Casimir bounds for Cr₄Fe₂ as a 6-site fragment of the honeycomb lattice

Sites 1, 2, 5, 6 are Cr³⁺ (s = 3/2); sites 3, 4 are Fe³⁺ (s = 5/2). H = Σ J Sᵢ·Sⱼ over 5 bonds (model values, cm⁻¹):
J = 20 on 1–3, 2–4, 3–4, 3–5, 4–6
Bound E₀, the lowest of its 9216 energies, by splitting H into solvable pieces.

Bounds are rounded outwards (lower ones down, upper ones up). Gaps, the slack and its shares come from the printed numbers.

If H is a sum of pieces, E₀ is at least the sum of their lowest eigenvalues. S(A) sums the spins on the sites A, so S(A)² = Σ s(s+1) + 2Σ Sᵢ·Sⱼ. Two such spins of sizes a and b, coupled to c (written a ⊗ b → c), have S(A)·S(B) = [c(c+1) − a(a+1) − b(b+1)]/2. Images are under the 8 symmetries generated by (2 6) and (1 2)(3 4)(5 6).

Minimizing each bond, E₀ ≥ −4×20×(3/2)×(5/2 + 1) − 20×(5/2)×(5/2 + 1) = −595. That would need S₃·S(1,4,5) = −2×5.25 − 8.75 = −19.25, below its minimum −16.25.

A star is a site with some of its neighbours. A linear program shares the couplings among stars:
  10 S₃·S(1,4,5) ≥ −10×(5/2)×(11/2 + 1) = −162.5; likewise S₄·S(2,3,6)
  10 S₃·S(1,5) ≥ −10×(5/2)×(3 + 1) = −100; likewise S₄·S(2,6)
Pairs in several pieces get their full J: 2×10 = 20 on 1–3, 3–4 (and pairs equivalent by symmetry). So E₀ ≥ −2×162.5 − 2×100 = −525.

Any state's mean energy bounds E₀ from above. A collinear state with 2, 3, 6 down satisfies every bond and gives −125 − 4×75 = −425. In a coupled state Sᵢ acts as gᵢS(A) (projection theorem), with g = 1 at first. Joining A to B adds the energy K times the product S(A)·S(B), where K = Σ J gᵢgⱼ over the bonds between them:
  Align S(1,4,5) to 11/2: g = 3/11 for s = 3/2 and 5/11 for s = 5/2.
  Align S(2,3,6) to 11/2: g = 3/11 for s = 3/2 and 5/11 for s = 5/2.
  S(1,4,5) with S(2,3,6), 11/2 ⊗ 11/2 → 0: product (0 − 35.75 − 35.75)/2 = −35.75, K = 4×20×(3/11)×(5/11) + 20×(5/11)×(5/11) = 1700/121, energy −5525/11.
So E₀ ≤ −5525/11, with S = 0.

method | certified E₀ | relative gap to −507.81
5 bonds | ≥ −595.00 | 17%
+ 8 stars | ≥ −525.00 | 3.4%
+ mixtures of S(A)², S(B)², S(A)·S(B) (<0.1 s) | ≥ −525.00 | 3.4%
SDP, ⟨O†O⟩ ≥ 0 for O linear in the spins (5 moments, <0.1 s) | ≥ −633.26 | 25%
SDP, O quadratic (33 moments, <0.1 s) | ≥ −508.10 | 0.057%
collinear | ≤ −425.00 | 16%
coupled | ≤ −502.27 | 1.1%
diagonalization (blocks ≤ 191, 0.1 s) | −507.82 to −507.81 | 0

Uncertified ⟨Sᵢ·Sⱼ⟩, averaged over images, in the ground state (coupled state in brackets): −4.67 (−4.43) on 1–3, −6.72 (−7.39) on 3–4. The last split's slack, −507.81 + 525 = 17.19, divides among its pieces by how far their means in that state (from unrounded correlations) exceed their minima:
piece | mean | minimum | share with images
10 S₃·S(1,5) | −93.36 | −100 | 77%
10 S₃·S(1,4,5) | −160.55 | −162.5 | 23%

Diagonalization finds S = 0 for the ground state. It puts other total spins, led by 1, above −500.24, so at least 7.57 cm⁻¹ higher.